Sturmian bounds for Li₂H₅¹⁰⁺ as a piece of the body-centred cubic lattice

Nuclei 1–7, of charges 1, 1, 3, 1, 3, 1, 1, are fixed at (0,2,3), (1,1,0), (1,1,2), (2,2,1), (3,1,2), (3,3,2) and (4,0,1), in units of 0.6/√3. An electron in ℝ³, at distances r₁, …, r₇ from them, has H = −½Δ − 1/r₁ − 1/r₂ − 3/r₃ − 1/r₄ − 3/r₅ − 1/r₆ − 1/r₇ in atomic units. We enclose its ground energy E.

Bounds are rounded outwards (lower ones down, upper ones up), and the ratios Mv/v up for E's lower bound and down for its upper one. Gaps and percentages of −E come from the printed bounds.

The point group C₂ makes the sites within {1,7}, {2,6} and {3,5} equivalent. The table gives the distances Rᵢⱼ, the potential of the other charges Zⱼ, and ⟨H⟩ (rounded up) in each nucleus's own 1s orbital. Distances, overlaps and matrices are shown rounded, but used unrounded.
site | to 1 | to 2 | to 3 | to 4 | to 5 | to 6 | to 7 | Σ Zⱼ/Rᵢⱼ | 1s energy
1 | 0 | 1.15 | 0.6 | 0.980 | 1.15 | 1.15 | 1.70 | 11.0 | −7.77
2 | 1.15 | 0 | 0.693 | 0.6 | 0.980 | 1.2 | 1.15 | 11.6 | −8.09
3 | 0.6 | 0.693 | 0 | 0.6 | 0.693 | 0.980 | 1.15 | 11.0 | −14.9
4 | 0.980 | 0.6 | 0.6 | 0 | 0.6 | 0.6 | 0.980 | 15.4 | −8.87
Site 3 gives E ≤ −14.9, and merging all 11 units of charge gives E ≥ −60.5.

In the inner product of −½Δ + k²/2, k/rᵢ = Σₙ Pᵢₙ/n, where Pᵢₙ projects on the n² Sturmians of shell n about site i (hydrogen orbitals, all with exponent k). So H ≥ −k²/2 exactly when K = Σ ZᵢPᵢₙ/n is at most k (Birman–Schwinger). Past shell N, replacing 1/n by 1/(N+1) raises K and gives a lower bound on E, while replacing it by 0 gives an upper bound. As Σₙ Pᵢₙ = 1, either leaves a finite matrix.

For N = 1, K ≤ 5.5 + ½Σ ZᵢPᵢ₁, and that sum's nonzero eigenvalues are those of Mᵢⱼ = S(Rᵢⱼ)Zⱼ, with the overlap S(R) = (1+kR)e^(−kR). For a positive v, the top one lies between the least and greatest (Mv)ᵢ/vᵢ (Collatz–Wielandt). At k = 7.2, S(0.6) = 0.071, S(0.693) = 0.041, S(0.980) = 0.0070, S(1.15) = 0.0024, S(1.2) = 0.0017 and the rest are under 0.0005. Here are M, with its columns summed over equivalent sites, and a v:
M | 1,7 | 2,6 | 3,5 | 4 | v | Mv/v
1 | 1.000 | 0.005 | 0.219 | 0.007 | 1 | 1.232
2 | 0.005 | 1.002 | 0.143 | 0.071 | 1 | 1.221
3 | 0.073 | 0.048 | 3.122 | 0.071 | 1 | 3.315
4 | 0.014 | 0.142 | 0.425 | 1 | 1 | 1.580
So K ≤ 5.5 + 3.315/2 ≤ 7.2, and E ≥ −25.92.
For the upper bound, K ≥ Σ ZᵢPᵢ₁. At k = 4.05, S(0.6) = 0.302, S(0.693) = 0.230, S(0.980) = 0.094, S(1.15) = 0.054, S(1.2) = 0.045 and S(1.70) = 0.0082. Here are M, with its columns summed over equivalent sites, and a v:
M | 1,7 | 2,6 | 3,5 | 4 | v | Mv/v
1 | 1.008 | 0.108 | 1.068 | 0.094 | 1 | 4.506
2 | 0.108 | 1.045 | 0.972 | 0.302 | 1 | 4.673
3 | 0.356 | 0.324 | 3.690 | 0.302 | 3 | 4.118
4 | 0.188 | 0.604 | 1.812 | 1 | 2 | 4.113
So K reaches 4.113 ≥ 4.05, and E ≤ −8.20125.

More shells, with k tuned, give these bounds in interval arithmetic. Only functions invariant under C₂ are needed, as the ground state is positive.
N | functions | tail 11/(N+1) | lower | upper | gap/(−E) | time
1 | 4 | 11/2 | −25.1 | −8.4 | 101% | 20 ms
2 | 18 | 11/3 | −18.4 | −12.4 | 36% | 20 ms
3 | 50 | 11/4 | −17.1 | −15.1 | 12% | 20 ms
4 | 106 | 11/5 | −16.82 | −16.15 | 4.0% | 30 ms
6 | 320 | 11/7 | −16.69 | −16.49 | 1.2% | 80 ms
8 | 716 | 11/9 | −16.647 | −16.560 | 0.52% | 0.4 s
11 | 1774 | 11/12 | −16.629 | −16.591 | 0.23% | 2.8 s
From N = 6 to 11 the gap falls like N^−2.7. The upper bound passes site 3's −14.9 by N = 3. An uncertified Ritz calculation in 355 Gaussians gives −16.615.

A cut only misprices the weight beyond it. Here, uncertified, are the N = 11 trial state's weights ⟨Pᵢₙ⟩ in percent, the Gaussians' ⟨1/rᵢ⟩ = −∂E/∂Zᵢ, and the same derivative of the N = 2 lower bound.
site | n=1 | 2 | 3 | 4 | 5 | n>5 | ⟨1/rᵢ⟩ | at N=2
1 | 2.4 | 14.7 | 33.5 | 29.0 | 11.1 | 9.3 | 1.21 | 1.74
2 | 3.6 | 20.1 | 39.7 | 24.8 | 4.9 | 6.9 | 1.34 | 1.75
3 | 41.5 | 31.8 | 18.3 | 4.9 | 1.3 | 2.2 | 2.51 | 3.32
4 | 18.7 | 44.6 | 28.1 | 3.2 | 2.2 | 3.2 | 1.99 | 2.16
So ⟨−½Δ⟩ ≈ −16.61 + 2×1.21 + 2×1.34 + 6×2.51 + 1.99 ≈ 5.5. Cutting only some sites from 8 shells to 2 drops the lower bound from −16.65 to −17.14 for {1,7} (3.0% of −E), −17.02 for {2,6} (2.2%), −16.97 for {3,5} (1.9%) and −16.71 for {4} (0.36%).

Taking one nucleus away, with the others fixed, releases its repulsion less the rise in E:
removed | N | new E | repulsion lost | net energy released
1 | 7 | [−15.49, −15.38] | [10.961, 10.962] | [9.71, 9.87]
2 | 7 | [−15.36, −15.24] | [11.632, 11.633] | [10.24, 10.41]
3 | 7 | [−11.20, −11.08] | [32.993, 32.994] | [27.44, 27.61]
4 | 9 | [−14.745, −14.678] | [15.374, 15.375] | [13.42, 13.53]
Losing nucleus 3 provably releases most among these.